Raising a lower bound a few operators at a time: one C–O σ bond and one O–H σ bond of cyclopropanol with its O–H5 bond stretched to 1.60 Å, in a state of higher spin

Cyclopropanol (C₃H₆O, SMILES OC1CC1, with its heavy atoms numbered from the left), with its O–H5 bond stretched from 0.96 to 1.60 Å. Bond lengths in Å: O–C2 1.39. We keep 4 electrons in 4 localized RHF/6-31G* orbitals, and freeze the other 28. Filled in the mean field: 1 = σ(O–C2), 2 = σ(O–H5). Empty: 3 = σ*(O–H5), 4 = σ*(O–C2).

Let a_p and b_p remove an up and a down electron from orbital p, and E_pq = a_p†a_q + b_p†b_q. Then H = Σ h_pq E_pq + ½ Σ (pq|rs) (E_pq E_rs − δ_qr E_ps) is defined by these rounded integrals, with h_pq = h_qp and (pq|rs) = (qp|rs) = (rs|pq). Any others are set to zero. That can drop small repulsion integrals, apart from their mean field, which we add to h. With that and the rounding, this H is only a model of the active space. Energies are in millihartree.
h11 = −2784, h22 = −2050, h33 = −1625, h44 = −1472, h12 = −113, h13 = −33, h14 = −297, h23 = −404, h24 = −24, h34 = −28
(11|11) = 846, (11|22) = 496, (11|33) = 445, (11|44) = 708, (22|22) = 565, (22|33) = 541, (22|44) = 429, (33|33) = 570, (33|44) = 391, (44|44) = 676
(12|12) = 36, (13|13) = 23, (14|14) = 177, (23|23) = 194, (24|24) = 16, (34|34) = 15
(11|12) = 5, (11|14) = 98, (11|23) = 181, (11|24) = 19, (11|34) = −10, (22|12) = 32, (22|13) = 19, (22|14) = 107, (22|23) = 68, (22|34) = −2, (33|12) = 21, (33|13) = 14, (33|14) = 100, (33|23) = 7, (33|24) = −4, (33|34) = −6, (44|12) = −6, (44|13) = −4, (44|14) = 22, (44|23) = 147, (44|24) = 17, (44|34) = −12
(12|13) = 27, (12|14) = 14, (12|23) = 5, (12|24) = 14, (12|34) = 18, (13|14) = 3, (13|24) = 15, (13|34) = 17, (14|23) = 74, (14|24) = −11, (14|34) = −7, (23|24) = 3, (23|34) = −7, (24|34) = 13

Here we take a higher spin than the mean field has, and keep the same orbitals and geometry.

E₀ is the lowest energy of this finite-basis H for N↑ = 3 up and N↓ = 1 down electrons. Write u_p = a_p†a_p and d_p = b_p†b_p for the occupations. ⟨H⟩ is linear in the moments, the expectation values of normal-ordered products, which make up the reduced density matrices (RDMs). As H is real, we can take the state to be real, so that a product and its adjoint have the same moment. Minimizing ⟨H⟩ over all values of the moments that meet a chosen set of necessary conditions is a semidefinite program, and gives a lower bound (the variational 2-RDM method, or bootstrap).

The N-representability conditions that we impose are:
- Sum rules: ⟨(N↑ − 3)X⟩ = ⟨(N↓ − 1)X⟩ = 0, where X is 1, a_p†a_q or b_p†b_q.
- Products of occupations have the moments of some probability distribution over determinants. Any other moment has the box bounds ±0.5.
- The square O†O has ⟨O†O⟩ ≥ 0 for every real combination O of the operators in a chosen basis, so that their moment matrix ⟨A†B⟩ is positive semidefinite. It has a block for each way of changing N↑ and N↓: a†a (with b†b and 1), a†b, b†a, aa, ba, bb, a†a†, a†b†, b†b†, a, b, a† and b†. Complete blocks give the P (pair), Q (hole pair) and G (particle–hole) conditions.

This H is small enough to diagonalize, so we do that first. To make a trial state, we take the main kets of the exact lowest state, and optimize and round their amplitudes. This trial state, which we don't normalize, gives an upper bound. In its kets, pq creates the singlet pair a_p†b_q† + a_q†b_p†, pp creates a_p†b_p†, and a lone p creates a_p†.
ψ = 200|11 2 3⟩ − 18|22 1 3⟩ + 17|11 2 4⟩ − 16|44 2 3⟩ − 3|13 2 4⟩ + 3|24 1 3⟩ + 2|22 1 4⟩ + 2|33 1 2⟩ − 2|33 1 4⟩ − 2|44 1 3⟩ + |44 1 2⟩
Its energy is U ≈ −6252.258, and its correlation energy, counted from the determinant of its most occupied natural orbitals, is 15.0. The orbitals hold 1.98, 1.01, 0.99 and 0.02 electrons. By the gap we mean U minus the lower bound, and by a gain or loss a rise or fall of the lower bound. We also solve with complete blocks beforehand, and use that bound and E₀ to judge our progress and decide when to stop.

We start with an empty basis. The bound is then −9587.

At each step we look for single operators or small groups that would rule out the current minimizer, and shortlist them, mainly by cheap estimates that use ψ. We try each candidate by solving again, and keep the one that raises the bound most per operator. Those that we show or work through are picked afterwards: the winner, and a sample that favours large gains and violations. Choices are made before rounding, and ties or very near ties are broken arbitrarily. Gains, losses and computed bounds follow from the rounded gaps, so a very small gain or loss shows as zero. Moments, matrix entries, weights and other diagnostics are each rounded from unrounded values, so they can disagree in the last digits, or show as zero when small. Numbers are computed in floating point unless they are called proved. Proved bounds are rounded outwards, and the windows between them come from the printed numbers, as do percentages. By the minimizer we mean the optimal moments, taken near their analytic centre if they aren't unique.

The dual solution is a certificate: it writes ⟨H⟩ as the bound plus nonnegative terms, such as weighted squares. A term's slack is its value in ψ, so the slacks add up to the gap and show where the bound, or ψ, falls short. In a tight certificate, an operator's square can therefore have a large weight only if the operator nearly annihilates ψ. A certificate's split into squares isn't unique, so squares that we quote in different places can come from different splits.

Step 1. The gap is 3335. We try 14 candidates, and show 6.
Terms with most slack, taking at most one from each block: 388(0.5 + ⟨a2†b2†b3a3⟩) has 194; 388(0.5 + ⟨a2†b3†b2a3⟩) has 194; 354(0.5 + ⟨a1†b4†b1a4⟩) has 177.
The off-diagonal moments that lower the minimizer's energy most, relative to ψ, are ⟨a1†a4⟩ = 0.5 (0.02 in ψ; coefficient −594 in ⟨H⟩, counting every term with this moment), ⟨a2†b2†b3a3⟩ = −0.5 (0.00 in ψ; coefficient 388 in ⟨H⟩), ⟨a2†b3†b2a3⟩ = −0.5 (0.00 in ψ; coefficient 388 in ⟨H⟩) and ⟨u1b2†b3⟩ = −0.5 (0.00 in ψ; coefficient 362 in ⟨H⟩).
Gains from some candidates: a1†a4, a2†a3 and b1†b4 → 307; a1†a4, a2†a3, b1†b4 and b2†b3 → 631; b2†b3 and b2†b4 → 16; a2†b3 and a3†b2 → 194; b2a2 and b3a3 → 194; a1†b2† and a2†b2† → 38.
A larger group can help where its members can't. So when progress is slow, we may also add many of a block's operators at once, and repeatedly drop those that the certificate needs least. Of the groups along the way that are small enough for one step (never over 14) and keep over 15% of the gain that the pruning starts with, we take the one that gains most per operator. Blocks that are hardly violated or lack fewer than four operators are left out. A dash means that the operators added gain too little to be worth pruning, or that pruning left no such group.
block | lowest eigenvalue if complete | missing operators | gain from all | group left by pruning | its gain | per operator
a†a | −5.3 | 33 | 3334 | a1†a4, a2†a3, a3†a2, a4†a1, b1†b4, b2†b3, b4†b1 | 1246 | 178
a†b | −3.0 | 16 | 2966 | a1†b1, a1†b4, a2†b2, a2†b3, a3†b2, a3†b3, a4†b1, a4†b4 | 1401 | 175
b†a | −2.6 | 16 | 1466 | b1†a1, b1†a2, b1†a3, b1†a4, b2†a1, b2†a2, b2†a4, b3†a1, b3†a2, b3†a4, b4†a1, b4†a2, b4†a4 | 1100 | 85
aa | −1.2 | 6 | 242 | – | – | –
ba | −3.5 | 16 | 2797 | b1a1, b2a2, b3a2, b2a3, b3a3, b4a4 | 1110 | 185
bb | −1.3 | 6 | 185 | – | – | –
a†a† | −1.2 | 6 | 149 | – | – | –
a†b† | −4.0 | 16 | 2721 | a1†b1†, a1†b2†, a1†b3†, a1†b4†, a2†b1†, a2†b2†, a2†b3†, a3†b1†, a3†b2†, a3†b3†, a4†b1†, a4†b2†, a4†b3†, a4†b4† | 2193 | 157
b†b† | −0.92 | 6 | 192 | – | – | –
a | −0.39 | 4 | 52 | – | – | –
b | −0.50 | 4 | 77 | – | – | –
a† | −0.61 | 4 | 102 | – | – | –
b† | −0.21 | 4 | 35 | – | – | –
We keep b1a1, b2a2, b3a2, b2a3, b3a3 and b4a4.

In tables, O combines the new operators, and perhaps some already in the basis, so that its square has a negative average at the minimizer.

Steps 2 to 4, showing only what we keep:
step | gap | add | O | ⟨O†O⟩ | in ψ | gain
2 | 2225 | b4a1, b1a4 | b4a1 + b3a2 + b1a4 | −3.0 | 0.01 | 468
3 | 1757 | b2a4 | b2a4 − 0.7 b4a1 + 0.7 b4a4 | −1.4 | <0.01 | 103
4 | 1654 | b3a1 | b3a1 + 0.7 b3a3 + 0.7 b1a4 | −1.4 | 0.01 | 116

Step 5. The gap is 1538. We try 12 candidates, and show 9.
Terms with most slack: 148(0.5 + ⟨a1†b2†b3a4⟩) has 74; 148(0.5 + ⟨a2†b4†b1a3⟩) has 74; 148(0.5 + ⟨a2†b1†b4a3⟩) has 74.
(a) The minimizer has ⟨u1b2†b3⟩ = −0.5 (0.00 in ψ; coefficient 362 in ⟨H⟩), ⟨a1†b2†b3a2⟩ = −0.5 (0.00 in ψ; coefficient 10 in ⟨H⟩), ⟨u1d2⟩ = 0.01, ⟨u1d3⟩ = 0.00, ⟨u2d3⟩ = 0.00 and ⟨d3a1†a2⟩ = 0.00. For O = b2a1 + 0.7 b3a1 + 0.7 b3a2,
⟨O†O⟩ = ⟨u1d2⟩ + 0.49⟨u1d3⟩ + 0.49⟨u2d3⟩ + 1.4⟨u1b2†b3⟩ + 1.4⟨a1†b2†b3a2⟩ + 0.98⟨d3a1†a2⟩ = 0.01 + 0.00 + 0.00 − 0.70 − 0.70 + 0.00 = −1.39, against 0.01 in ψ.
Adding b2a1 would constrain ⟨u1b2†b3⟩, ⟨u1b1†b2⟩, ⟨a1†b2†b1a4⟩, ⟨d2a1†a3⟩ and 3 more, whose box-bound terms have slack 46 + 27 + 14 + 14 + 27 = 128. It gains 152.
(b) The minimizer has ⟨u3b2†b4⟩ = 0.5 (0.00 in ψ; coefficient −8 in ⟨H⟩), ⟨a2†b2†b4a3⟩ = −0.5 (0.00 in ψ; coefficient 6 in ⟨H⟩), ⟨u2d2⟩ = 0.01, ⟨u3d2⟩ = 0.01, ⟨u3d4⟩ = 0 and ⟨d2a2†a3⟩ = 0.01. For O = b4a3 + 0.7 b2a2 − 0.7 b2a3,
⟨O†O⟩ = ⟨u3d4⟩ + 0.49⟨u2d2⟩ + 0.49⟨u3d2⟩ + 1.4⟨a2†b2†b4a3⟩ − 1.4⟨u3b2†b4⟩ − 0.98⟨d2a2†a3⟩ = 0.00 + 0.00 + 0.00 − 0.70 − 0.70 − 0.01 = −1.41, against 0.02 in ψ.
Adding b4a3 would constrain ⟨a1†b3†b4a3⟩, ⟨u3b3†b4⟩, ⟨a3†b4†b2a4⟩, ⟨u3b2†b4⟩ and 6 more, whose box-bound terms have slack 17 + 15 + 13 + 12 + 31 = 88. It gains 92.
Gains from other candidates: a2†a3 and b1†b4 → 74; a2†b1 and a3†b4 → 74; b4a2 → 122; b4a2, b4a3 and b3a4 → 340; b1a3, b4a3 and b3a4 → 335; b3a4 → 101; a2†b4† and a3†b1† → 74.
We keep b2a1, which takes a pair from σ(O–C2) and σ(O–H5). To see why b2a1 and b1a1 go together, note that b2a1|22 1 3⟩ = −b1a1|11 2 3⟩. These kets have amplitudes −18 and 200 in ψ, so they cancel in b2a1 − 0.09 b1a1. Its square averages to 0.00052 in ψ, against 0.0082 for b2a1 alone. The new certificate has b2a1 in the square of b2a1 + 0.28 b3a1 − 0.2 b1a1 + 0.16 b2a2 + …, with weight 167, and its cross terms with b2a1 supply 93 of the coefficient 362 of ⟨u1b2†b3⟩ in ⟨H⟩.

Step 6. The gap is 1386. We try 12 candidates, and show 7.
(a) The minimizer has ⟨u4b2†b3⟩ = −0.5 (0.00 in ψ; coefficient 294 in ⟨H⟩), ⟨a3†b4†b3a4⟩ = −0.5 (0.00 in ψ; coefficient 30 in ⟨H⟩), ⟨a3†b4†b2a4⟩ = −0.5 (0.00 in ψ; coefficient 26 in ⟨H⟩), ⟨u3d1⟩ = 0.92, ⟨u3d4⟩ = 0, ⟨u4d2⟩ = 0.00, ⟨u4d3⟩ = 0, ⟨u3b1†b4⟩ = −0.5, ⟨a3†b1†b2a4⟩ = −0.5 and ⟨a3†b1†b3a4⟩ = −0.5. For O = b4a3 + b2a4 + b3a4 + 0.7 b1a3,
⟨O†O⟩ = ⟨u3d4⟩ + ⟨u4d2⟩ + ⟨u4d3⟩ + 0.49⟨u3d1⟩ + 2⟨a3†b4†b2a4⟩ + 2⟨a3†b4†b3a4⟩ + 1.4⟨u3b1†b4⟩ + 2⟨u4b2†b3⟩ + 1.4⟨a3†b1†b2a4⟩ + 1.4⟨a3†b1†b3a4⟩ = 0.45 (diagonal) − 5.10 (cross terms) = −4.65, against 0.43 in ψ.
Adding b1a3, b4a3 and b3a4 would constrain ⟨a1†b2†b3a4⟩, ⟨a1†b2†b1a3⟩, ⟨a1†b3†b1a3⟩, ⟨d3a2†a4⟩ and 27 more, whose box-bound terms have slack 74 + 27 + 23 + 21 + 250 = 395. They gain 450, and separately they gain 95, 103 and 177.
(b) The minimizer has ⟨a1†b2†b3a4⟩ = −0.5 (0.00 in ψ; coefficient 148 in ⟨H⟩), ⟨a2†b2†b3a4⟩ = −0.5 (0.00 in ψ; coefficient 6 in ⟨H⟩), ⟨u1d2⟩ = 0.07, ⟨u2d2⟩ = 0.07 and ⟨d2a1†a2⟩ = −0.07. For O = b3a4 + 0.7 b2a1 + 0.7 b2a2,
⟨O†O⟩ = ⟨u4d3⟩ + 0.49⟨u1d2⟩ + 0.49⟨u2d2⟩ + 1.4⟨a1†b2†b3a4⟩ + 1.4⟨a2†b2†b3a4⟩ + 0.98⟨d2a1†a2⟩ = 0.00 + 0.03 + 0.03 − 0.70 − 0.70 − 0.07 = −1.41, against 0.01 in ψ.
Adding b3a4 would constrain ⟨a1†b2†b3a4⟩, ⟨d3a2†a4⟩, ⟨u4b3†b4⟩, ⟨u4b1†b3⟩ and 6 more, whose box-bound terms have slack 74 + 21 + 20 + 15 + 36 = 166. It gains 177.
Gains from other candidates: a2†a3 and b1†b4 → 74; a2†b1 and a3†b4 → 74; b4a2 → 114; b4a2, b4a3 and b3a4 → 419; b4a3 → 103.
We keep b3a4, which takes a pair from σ*(O–H5) and σ*(O–C2). Since b3a4 takes an electron from the nearly empty σ*(O–C2), it nearly annihilates ψ, and its square averages to only 0.0003 there. The new certificate has b3a4 in the square of b3a4 + 0.1 b2a1 − 0.03 b4a4 − 0.03 b3a2 + …, with weight 724, and its cross terms with b3a4 supply all of the coefficient 148 of ⟨a1†b2†b3a4⟩ in ⟨H⟩.

Step 7. The gap is 1209. We try 13 candidates, and show 10.
(a) The minimizer has ⟨a1†b2†b1a3⟩ = −0.5 (0.00 in ψ; coefficient 54 in ⟨H⟩), ⟨a2†b2†b1a3⟩ = −0.5 (0.00 in ψ; coefficient 10 in ⟨H⟩), ⟨u1d2⟩ = 0.08, ⟨u2d2⟩ = 0.08, ⟨u3d1⟩ = 0.91 and ⟨d2a1†a2⟩ = −0.08. For O = b2a1 + b2a2 + 0.8 b1a3,
⟨O†O⟩ = ⟨u1d2⟩ + ⟨u2d2⟩ + 0.64⟨u3d1⟩ + 2⟨d2a1†a2⟩ + 1.6⟨a1†b2†b1a3⟩ + 1.6⟨a2†b2†b1a3⟩ = 0.08 + 0.08 + 0.58 − 0.16 − 0.80 − 0.80 = −1.02, against 0.64 in ψ.
Adding b1a3 would constrain ⟨a1†b2†b1a3⟩, ⟨a1†b3†b1a3⟩, ⟨a3†b1†b2a4⟩, ⟨a3†b1†b3a4⟩ and 5 more, whose box-bound terms have slack 27 + 23 + 18 + 17 + 32 = 117. It gains 109.
(b) The minimizer has ⟨a2†b4†b1a3⟩ = −0.5 (0.00 in ψ; coefficient 148 in ⟨H⟩), ⟨a2†b1†b4a3⟩ = −0.5 (0.00 in ψ; coefficient 148 in ⟨H⟩), ⟨u2b1†b4⟩ = −0.5 (−0.02 in ψ; coefficient 214 in ⟨H⟩), ⟨u2d1⟩ = 0.91, ⟨u2d4⟩ = 0.01, ⟨u3d4⟩ = 0, ⟨d1a2†a3⟩ = −0.5, ⟨d4a2†a3⟩ = −0.08 and ⟨u3b1†b4⟩ = −0.5. For O = b4a2 + b4a3 + 0.8 b1a2 + 0.8 b1a3,
⟨O†O⟩ = ⟨u2d4⟩ + ⟨u3d4⟩ + 0.64⟨u2d1⟩ + 0.64⟨u3d1⟩ + 2⟨d4a2†a3⟩ + 1.6⟨u2b1†b4⟩ + 1.6⟨a2†b4†b1a3⟩ + 1.6⟨a2†b1†b4a3⟩ + 1.6⟨u3b1†b4⟩ + 1.28⟨d1a2†a3⟩ = 1.17 (diagonal) − 4.00 (cross terms) = −2.83, against 1.2 in ψ.
Adding b1a2, b4a2, b1a3 and b4a3 would constrain ⟨a2†b4†b1a3⟩, ⟨a2†b1†b4a3⟩, ⟨a1†b2†b1a2⟩, ⟨d1a2†a3⟩ and 42 more, whose box-bound terms have slack 74 + 74 + 36 + 34 + 463 = 681. They gain 671.
Gains from other candidates: a2†a3 and b1†b4 → 74; b2†b3 and b2†b4 → 13; a2†b1 and a3†b4 → 74; b1a2 → 128; b4a2 → 128; b4a3 → 114; b2b1 and b4b3 → 59; a2†b4† and a3†b1† → 74.
We keep b1a2, b4a2, b1a3 and b4a3. The new certificate has b1a2 in the square of b4a3 + 0.49 b2a1 + 0.36 b3a1 + 0.3 b1a2 + …, with weight 247, and its cross terms with b1a2 supply all of the coefficient 148 of ⟨a2†b1†b4a3⟩ in ⟨H⟩.

Step 8. The gap is 538. We try 13 candidates, and show 10.
Terms with most slack: 118(0.5 − ⟨a1†a2†a4a3⟩) has 59; 118(0.5 − ⟨b1†b2†b4b3⟩) has 59; 112(0.5 − ⟨a1†a3†a4a2⟩) has 56.
Off the diagonal, the energy is lowered most by ⟨d1a2†a3⟩ = −0.5 (0.00 in ψ; coefficient 362 in ⟨H⟩), ⟨d1b2†b3⟩ = −0.5 (0.00 in ψ; coefficient 308 in ⟨H⟩) and ⟨u1a2†a3⟩ = −0.5 (0.00 in ψ; coefficient 308 in ⟨H⟩).
add | O | ⟨O†O⟩ | in ψ | gain
a1†a4, a3†a2 | a1†a4 + a3†a2 | −1.0 | 0.01 | 58
a2†a4, a3†a1 | a2†a4 − a3†a1 | −1.0 | 0.01 | 58
b1†b3, b4†b2 | b1†b3 − b4†b2 | −1.0 | 0.01 | 57
b1†b4, b3†b2 | b1†b4 + b3†b2 | −0.94 | 0.015 | 55
a4a1, a4a2 | a4a1 − a4a2 | −0.92 | 0.020 | 41
b2b1, b3b1, b4b2 | b2b1 + b3b1 − b4b2 | −3.0 | 0 | 86
b2b1, b4b3 | b2b1 − b4b3 | −1.0 | 0 | 59
b3b1, b4b2 | b3b1 − b4b2 | −1.0 | 0 | 56
b3b1, b4b2, b4b3 | b3b1 − b4b2 + b4b3 | −3.0 | 0 | 86
a1†a2†, a3†a4† | a1†a2† − a3†a4† | −1.0 | 0 | 59
We keep b2b1 and b4b3.

Step 9. The gap is 479. We try 14 candidates, and show 9.
add | O | ⟨O†O⟩ | in ψ | gain
a1†a4, a2†a3 | a1†a4 + a2†a3 | −1.0 | 0.01 | 56
a2†a4, a3†a1 | a2†a4 − a3†a1 | −1.0 | 0.01 | 58
b1†b4, b2†b3 | b1†b4 + b2†b3 | −1.0 | 0.01 | 54
a4a1, a4a2 | a4a1 − a4a2 | −0.92 | 0.020 | 41
b3b1 | b2b1 + b3b1 | −1.0 | 0 | 30
b3b1, b4b2 | b2b1 + b3b1 − b4b2 | −3.0 | 0 | 86
b3b2 | b2b1 − b3b2 | −1.0 | 0 | 13
b4b2 | b2b1 − b4b2 | −1.0 | 0 | 30
a1†a2†, a3†a4† | a1†a2† − a3†a4† | −1.0 | 0 | 59
We keep b3b1 and b4b2. The new certificate has b3b1 in the square of b3b1 − 0.02 b4b2 + …, with weight 2812, and its cross terms with b3b1 supply all of the coefficient −112 of ⟨b1†b3†b4b2⟩ in ⟨H⟩.

Step 10. The gap is 393. We try 14 candidates, and show 7.
Terms with most slack: 118(0.5 − ⟨a1†a2†a4a3⟩) has 59; 112(0.5 − ⟨a1†a3†a4a2⟩) has 56; 69(0.5 + ⟨d1a2†a3⟩) has 34.
Off the diagonal, the energy is lowered most by ⟨d1a2†a3⟩ = −0.5 (0.00 in ψ; coefficient 362 in ⟨H⟩), ⟨u1a2†a3⟩ = −0.5 (0.00 in ψ; coefficient 308 in ⟨H⟩), ⟨u4a2†a3⟩ = −0.49 (0.00 in ψ; coefficient 268 in ⟨H⟩) and ⟨a1†a2⟩ = 0.5 (0.00 in ψ; coefficient −226 in ⟨H⟩).
add | O | ⟨O†O⟩ | in ψ | gain
a1†a4, a2†a3, a3†a2 | a1†a4 + 0.7 a2†a3 + 0.7 a3†a2 | −1.4 | 0.01 | 114
a2†a1, a3†a1, a3†a4 | a2†a1 − 0.9 a3†a1 − 0.9 a3†a4 | −2.4 | 0.01 | 98
a2†a1, a3†a4 | a2†a1 − a3†a4 | −1.0 | 0.01 | 55
a2†a4, a3†a1 | a2†a4 − a3†a1 | −1.0 | 0.01 | 58
a2†b1, a3†b1 | a2†b1 − a3†b1 | −1.0 | 0.01 | 36
b4b1 | b2b1 + b4b1 | −1.0 | 0 | 37
b3b2 | b2b1 − b3b2 | −1.0 | 0 | 37
We keep a1†a4, a2†a3 and a3†a2. The new certificate has a3†a2 in the square of a1†a4 + 0.26 a3†a2 + 0.25 a2†a3, with weight 227, and its cross terms with a3†a2 supply all of the coefficient −118 of ⟨a1†a2†a4a3⟩ in ⟨H⟩.

Step 11. The gap is 278.9. We try 30 candidates, and show 12.
Terms with most slack: 69(0.5 + ⟨d1a2†a3⟩) has 34; 66(0.5 − ⟨u4a1†a2⟩) has 33.
(a) The minimizer has ⟨u4a1†a2⟩ = 0.5 (0.00 in ψ; coefficient 10 in ⟨H⟩), ⟨u1u4⟩ = 0.04 and ⟨u2u4⟩ = 0.04. For O = a4a1 − a4a2,
⟨O†O⟩ = ⟨u1u4⟩ + ⟨u2u4⟩ − 2⟨u4a1†a2⟩ = 0.04 + 0.04 − 1.00 = −0.92, against 0.020 in ψ.
Adding a4a1 and a4a2 would constrain ⟨u4a1†a2⟩, whose box-bound term has slack 33. They gain 41.0.
(b) The minimizer has ⟨u4⟩ = 0.04. For O = a1†a4 + a2†a4,
⟨O†O⟩ = [⟨u4⟩ − ⟨u1u4⟩] + [⟨u4⟩ − ⟨u2u4⟩] − 2⟨u4a1†a2⟩ = 0.00 + 0.00 − 1.00 = −1.00, against 0.01 in ψ.
Adding a2†a4 would constrain ⟨u4a1†a2⟩, whose box-bound term has slack 33. It gains 51.1.
(c) The minimizer has ⟨a1†a2⟩ = 0.5 (0.00 in ψ; coefficient −226 in ⟨H⟩), ⟨u1⟩ = 1.00, ⟨u2⟩ = 1, ⟨d2⟩ = 0.02, ⟨u1d2⟩ = 0.02, ⟨u2d2⟩ = 0.02 and ⟨d2a1†a2⟩ = −0.02. For O = a1†b2† + a2†b2†,
⟨O†O⟩ = [1 − ⟨u1⟩ − ⟨d2⟩ + ⟨u1d2⟩] + [1 − ⟨u2⟩ − ⟨d2⟩ + ⟨u2d2⟩] + 2[⟨d2a1†a2⟩ − ⟨a1†a2⟩] = 0.00 + 0.00 − 1.04 = −1.04, against 0.01 in ψ.
Adding a1†b2† and a2†b2† would constrain ⟨a1†a2⟩, whose box-bound term has slack 23. They gain 62.8.
Gains from other candidates: the constant → 30.0; a2†a1 → 1.7; u4 → 16.2; d1 → 32.3; a2†b1 and a3†b1 → 36.0; b4b1 → 37.0; b3b2 → 37.0; a1†b4† and a2†b4† → 55.0; a1† and a2† → 59.1.
We keep a2†a4, which moves an electron from σ*(O–C2) to σ(O–H5). Since a2†a4 takes an electron from the nearly empty σ*(O–C2), it nearly annihilates ψ, and its square averages to only 0.0004 there. The new certificate has a2†a4 in the square of a2†a4 + 0.86 a1†a4 + 0.21 a3†a2 − 0.15 a2†a3, with weight 53, and its cross terms with a2†a4 supply −16 of the coefficient −56 of ⟨a3†a4⟩ in ⟨H⟩.

Step 12. The gap is 227.8. We try 31 candidates, and show 11.
Slack in each block or other part of the certificate, leaving out any that rounds to zero: box bounds 151, a†a 2, ba 75.
(a) The minimizer has ⟨d1b2†b4⟩ = −0.5 (0.00 in ψ; coefficient 10 in ⟨H⟩), ⟨d1d2⟩ = 0 and ⟨d1d4⟩ = 0. For O = b2b1 + b4b1,
⟨O†O⟩ = ⟨d1d2⟩ + ⟨d1d4⟩ + 2⟨d1b2†b4⟩ = 0.00 + 0.00 − 1.00 = −1.00, against 0 in ψ.
Adding b4b1 would constrain ⟨d4b1†b2⟩, ⟨d4b1†b3⟩, ⟨d1b3†b4⟩ and ⟨d1b2†b4⟩, whose box-bound terms have slack 8 + 6 + 4 + 1 = 19. It gains 37.0.
(b) The minimizer has ⟨u3a1†a2⟩ = 0.5 (0.00 in ψ; coefficient 42 in ⟨H⟩), ⟨u3⟩ = 0.96, ⟨u1u3⟩ = 0.96 and ⟨u2u3⟩ = 0.96. For O = a1†a3 + a2†a3,
⟨O†O⟩ = [⟨u3⟩ − ⟨u1u3⟩] + [⟨u3⟩ − ⟨u2u3⟩] − 2⟨u3a1†a2⟩ = 0.00 + 0.00 − 1.00 = −1.00, against 0.01 in ψ.
Adding a1†a3 would constrain ⟨u3a1†a2⟩ and ⟨a1†a4†a3a2⟩, whose box-bound terms have slack 30 + 3 = 33. It gains 33.1.
Gains from other candidates: the constant → 30.2; u1 → 33.3; u2 → 33.9; a3†a1 → 24.6; b1†b3 → 2.3; b1†b4 and b2†b4 → 42.8; a2†b1 and a3†b1 → 36.7; b3b2 → 37.0; a1†a3† and a2†a3† → 30.1.
We keep b4b1, which takes a pair from σ(O–C2) and σ*(O–C2).

Step 13. The gap is 190.8. We try 30 candidates, and show 11.
(a) The minimizer has ⟨a2†a3⟩ = −0.50 (0.00 in ψ; coefficient −808 in ⟨H⟩), ⟨u2⟩ = 1, ⟨u3⟩ = 0.96 and ⟨u2u3⟩ = 0.96. For O = a2†a3 + 0.4 u2,
⟨O†O⟩ = [⟨u3⟩ − ⟨u2u3⟩] + 0.16⟨u2⟩ + 0.8⟨a2†a3⟩ = 0.00 + 0.16 − 0.40 = −0.24, against 0.16 in ψ.
Adding u2 gains 33.9.
(b) The minimizer has ⟨u3a2†a4⟩ = 0.49 (0.00 in ψ; coefficient 6 in ⟨H⟩) and ⟨u3u4⟩ = 0.00. For O = a2†a3 + 0.4 a4†a3,
⟨O†O⟩ = [⟨u3⟩ − ⟨u2u3⟩] + 0.16[⟨u3⟩ − ⟨u3u4⟩] − 0.8⟨u3a2†a4⟩ = 0.00 + 0.15 − 0.39 = −0.24, against 0.16 in ψ.
Adding a4†a3 gains 1.9. The new minimizer satisfies this square mainly by moving ⟨u3a2†a4⟩ from 0.49 to 0.01.
Gains from other candidates: the constant → 30.2; a1†a3 → 33.1; a3†a1 → 24.6; a3†a4 → 29.2; d1 → 33.1; a2†b1 and a3†b1 → 36.7; b3b2 → 3.0; a1†a4† and a2†a4† → 30.1; a1†b4† and a2†b4† → 25.7.
We keep u2, which counts the up electrons in σ(O–H5).

Step 14. The gap is 156.9. We try 31 candidates.
Slack by part: box bounds 72, a†a 7, ba 78.
Off the diagonal, the energy is lowered most by ⟨u1a2†a3⟩ = −0.5 (0.00 in ψ; coefficient 308 in ⟨H⟩), ⟨a1†a4⟩ = 0.15 (0.02 in ψ; coefficient −594 in ⟨H⟩), ⟨a1†a2⟩ = 0.25 (0.00 in ψ; coefficient −226 in ⟨H⟩) and ⟨d1a2†a3⟩ = −0.15 (0.00 in ψ; coefficient 362 in ⟨H⟩).
As a check, we then solve for each operator not yet in block a†a, with these gains: the constant → 9.6; u1 → 29.9; a1†a2 → 3.1; a1†a3 → 34.1; a2†a1 → 19.1; a3†a1 → 26.0; u3 → 11.6; a3†a4 → 28.8; a4†a1 → 0.0; a4†a2 → 0.2; a4†a3 → 1.9; u4 → 6.7; d1 → 10.2; b1†b2 → 1.6; b1†b3 → 2.3; b1†b4 → 29.1; b2†b1 → 1.3; d2 → 2.4; b2†b3 → 0.4; b2†b4 → 0.6; b3†b1 → 1.3; b3†b2 → 0.1; d3 → 0.4; b3†b4 → 0.7; b4†b1 → 20.9; b4†b2 → 0.9; b4†b3 → 0.8; d4 → 4.6.
And for each not yet in block bb: b3b2 → 3.0.
The best of these is also the best of our candidates. We keep a1†a3, which moves an electron from σ*(O–H5) to σ(O–C2). The new certificate has a1†a3 in the square of a1†a3 + 0.31 a2†a3 − 0.16 a1†a4 − 0.03 a2†a4 + …, with weight 97, and its cross terms with a1†a3 supply all of the coefficient 6 of ⟨a1†a4†a3a2⟩ in ⟨H⟩.

Step 15. The gap is 122.8. We try 30 candidates, and show 8.
Terms with most slack: the square of b4a4 + 0.6 b4a3 + 0.53 b4a2 + 0.5 b2a2 + … with weight 160 has 33; 40(0.5 + ⟨u1a2†a3⟩) has 20.
(a) The minimizer has ⟨u4a1†a3⟩ = 0.5 (0.00 in ψ; coefficient 6 in ⟨H⟩), ⟨u4⟩ = 0.05, ⟨u1u4⟩ = 0.05 and ⟨u3u4⟩ = 0.02. For O = a1†a4 + a3†a4,
⟨O†O⟩ = [⟨u4⟩ − ⟨u1u4⟩] + [⟨u4⟩ − ⟨u3u4⟩] − 2⟨u4a1†a3⟩ = 0.00 + 0.03 − 1.00 = −0.97, against 0.02 in ψ.
Adding a3†a4 gains 27.9.
(b) The minimizer has ⟨a1†a3⟩ = 0.28 (0.00 in ψ; coefficient −66 in ⟨H⟩), ⟨u1⟩ = 1.00, ⟨u3⟩ = 0.97, ⟨d2⟩ = 0.06, ⟨u1d2⟩ = 0.06, ⟨u3d2⟩ = 0.06 and ⟨d2a1†a3⟩ = −0.05. For O = a1†b2† + a3†b2†,
⟨O†O⟩ = [1 − ⟨u1⟩ − ⟨d2⟩ + ⟨u1d2⟩] + [1 − ⟨u3⟩ − ⟨d2⟩ + ⟨u3d2⟩] + 2[⟨d2a1†a3⟩ − ⟨a1†a3⟩] = 0.00 + 0.03 − 0.66 = −0.63, against 0.015 in ψ.
Adding a1†b2† and a3†b2† gains 14.6.
(c) The minimizer has ⟨u1a2†a3⟩ = −0.5 (0.00 in ψ; coefficient 308 in ⟨H⟩). For A = a1†a2† and B = a1†a3†,
⟨A†A⟩ = 1 − ⟨u1⟩ − ⟨u2⟩ + ⟨u1u2⟩ = 0
⟨A†B⟩ = −⟨a2†a3⟩ + ⟨u1a2†a3⟩ = −0.38, ⟨B†B⟩ = 1 − ⟨u1⟩ − ⟨u3⟩ + ⟨u1u3⟩ = 0
So O = A + B has ⟨O†O⟩ = −0.76, against 0 in ψ.
Adding a1†a2† and a1†a3† gains 14.0.
Gains from other candidates: the constant → 17.9; u1 → 38.1; u4 → 19.1; b1†b3 → 1.9; a4a1 and a4a3 → 11.8.
We keep u1, which counts the up electrons in σ(O–C2). Note that u1|11 2 3⟩ = u2|11 2 3⟩. So this ket of ψ is annihilated by u1 − u2. Its square averages to 0.007 in ψ, against 1.0 for u1 alone. The new certificate has u1 in the square of u1 − 0.98 u2 + 0.47 a3†a2 − 0.17 a1†a3 + …, with weight 128, and its cross terms with u1 supply −45 of the coefficient −66 of ⟨a1†a3⟩ in ⟨H⟩.

If a square averages to −v at the minimizer, forcing it up to zero should raise the bound by about kv²/2, where k is its stiffness. A new operator often gains more than that, since it allows other squares too. One extra solve gives the stiffness of every square: 1/k = gᵀ(∇²Φ)⁻¹g, where g is the gradient of that average with respect to the independent moments, and Φ = −μ Σ log det is the interior-point solver's barrier, summed over the blocks and scalar inequalities, at the central path's point with μ = gap/200. These estimates can be a poor guide, so we leave them out at steps where box bounds account for much of the gap, and out of a step's table, or its set of worked examples, if that has an estimate far above the gap.

Step 16. The gap is 84.7. We try 30 candidates, and show 8.
Slack by part: box bounds 3, a†a 4, ba 78.
Off the diagonal, the energy is lowered most by ⟨d1a2†a3⟩ = −0.09 (0.00 in ψ; coefficient 362 in ⟨H⟩), ⟨a1†b1†b4a4⟩ = −0.14 (−0.08 in ψ; coefficient 354 in ⟨H⟩), ⟨a2†b4†b1a3⟩ = −0.16 (0.00 in ψ; coefficient 148 in ⟨H⟩) and ⟨a2†b1†b4a3⟩ = −0.13 (0.00 in ψ; coefficient 148 in ⟨H⟩).
add | lowest eigenvector of the enlarged matrix | eigenvalue −v | eigenvector's square in ψ | k | kv²/2 | gain
a3†a4 | 0.7 a1†a4 + 0.7 a3†a4 − 0.1 a2†a4 + 0.1 a1†a3 + … | −0.088 | 0.0060 | 780 | 3.0 | 2.5
b1†b3 | 0.7 b1†b3 + 0.5 a2†a3 + 0.4 a1†a3 + 0.3 a3†a2 + … | −0.088 | 0.0022 | 620 | 2.4 | 2.4
b1†b3, b2†b4 | 0.7 b1†b3 − 0.7 b2†b4 + 0.08 a2†a3 + 0.07 a3†a2 + … | −0.49 | 0.004 | 100 | 12 | 5.8
b1†b4 | 0.7 b1†b4 + 0.5 a2†a3 + 0.4 a3†a2 + 0.3 a1†a3 + … | −0.22 | 0.004 | 1100 | 27 | 26.0
a1†b2, a2†b1, a3†b4 | 0.7 a2†b1 − 0.6 a1†b2 − 0.4 a3†b4 | −0.29 | <0.001 | 880 | 37 | 26.7
a2†b1, a3†b4 | 0.7 a2†b1 − 0.7 a3†b4 | −0.15 | <0.001 | 2200 | 25 | 14.0
b3b2 | 0.7 b4b1 + 0.7 b3b2 | −0.50 | 0 | 99 | 12 | 3.0
a2†b4†, a3†b1† | 0.7 a2†b4† + 0.7 a3†b1† | −0.15 | <0.001 | 2200 | 25 | 13.8
We keep b1†b4, which moves an electron from σ*(O–C2) to σ(O–C2).

Steps 17 to 24, showing only what we keep:
step | gap | add | O | ⟨O†O⟩ | in ψ | gain
17 | 58.7 | a2†a1, b1†b2 | a2†a1 + 0.8 b1†b2 | −0.37 | 0.006 | 19.1
18 | 39.6 | a1†a2 | a1†a2 + 0.9 b1†b2 | −0.20 | 0.014 | 8.4
19 | 31.2 | b1†b3 | b1†b3 + 0.8 a1†a2 + 0.7 a2†a1 | −0.28 | 0.005 | 9.4
20 | 21.77 | a3†a1 | a3†a1 + b1†b2 | −0.21 | 0.016 | 6.72
21 | 15.05 | b4†b1 | a1†a4 + 0.1 b4†b1 | −0.014 | 0.0007 | 6.15
22 | 8.90 | b3†b4 | b1†b2 + b3†b4 | −1.0 | 0.01 | 3.16
23 | 5.74 | a4†a1 | b1†b4 + 0.9 a3†a1 + 0.2 a4†a1 | −0.018 | 0.0032 | 2.98
24 | 2.756 | a3†a4 | a2†a4 − 0.7 a3†a4 + 0.07 u1 | −0.0032 | 0.00018 | 0.466

With 38 operators added, the bound is −6254.548 and the gap is 2.290. We stop here to keep the program small.

To judge what completing one block would gain, we can add up kv²/2 over the negative eigenvectors that it would have at the last minimizer:
block | lowest eigenvalue | Σ kv²/2 | gain
a†a | −0.015 | 1.1 | 2.134
a†b | −0.018 | 1.3 | 2.136
b†a | 0.0001 | 0 | 0.000
aa | 0.0034 | 0 | 0.000
bb | −0.00030 | 0.001 | 0.001
a†a† | −0.0014 | 0.10 | 0.148
a†b† | −0.013 | 1.5 | 1.921
b†b† | 0.0036 | 0 | 0.000
Completing every block, which gives all of P, Q and G, would leave a gap of 0.150. Adding the T1 and T2 conditions as well, ⟨O†O + OO†⟩ ≥ 0 for every cubic O, would leave 0.150.

To see which of the first 18 choices still matter, we take each out of the final basis in turn:
operators | gain when added | loss if removed now
b1a1, b2a2, b3a2, b2a3, b3a3, b4a4 | 1110 | 1046
b4a1, b1a4 | 468 | 270.7
b2a4 | 103 | 201.2
b3a1 | 116 | 106.1
b2a1 | 152 | 162.8
b3a4 | 177 | 136.2
b1a2, b4a2, b1a3, b4a3 | 671 | 203.7
b2b1, b4b3 | 59 | 69.5
b3b1, b4b2 | 86 | 82.3
a1†a4, a2†a3, a3†a2 | 114 | 52.8
a2†a4 | 51.1 | 0.429
b4b1 | 37.0 | 16.14
u2 | 33.9 | 1.59
a1†a3 | 34.1 | 2.74
u1 | 38.1 | 2.42
b1†b4 | 26.0 | 16.87
a2†a1, b1†b2 | 19.1 | 40.8
a1†a2 | 8.4 | 8.53

The sum-of-squares certificate for the conditions that we chose, rounded to rational numbers and verified in exact arithmetic, proves E₀ ≥ −6254.548. These are some of its main squares:
weight | operator | slack
893 | b4a4 − 0.1 b4a1 − 0.09 b1a4 + 0.09 b1a1 + … | 0.10
681 | b1†b4 + 0.19 a1†a4 + 0.1 a3†a2 + 0.1 a2†a3 + … | 0.10
542 | b1a4 + 0.11 b2a2 − 0.1 b4a2 + 0.09 b4a3 + … | 0.08
490 | a1†a4 − 0.3 a2†a1 + 0.11 a3†a1 − 0.09 u1 + … | 0.06
403 | b3a3 + 0.47 b2a2 − 0.44 b3a2 − 0.36 b2a3 + … | 0.03
178 | b3a2 + 0.74 b2a3 + 0.14 b4a1 − 0.14 b4a2 + … | 0.05
Note that b4a4|44 2 3⟩ = b1a1|11 2 3⟩. These kets have amplitudes −16 and 200 in ψ, so they cancel in b4a4 + 0.08 b1a1. Its square averages to 0.00017 in ψ, against 0.0064 for b4a4 alone.

With the trial state, we have proved −6254.548 ≤ E₀ ≤ −6252.257, a window of 2.291, or 15% of ψ's correlation energy. Our earlier diagonalization gave E₀ ≈ −6252.408, so the lower bound is off by 2.140 and the upper by 0.151.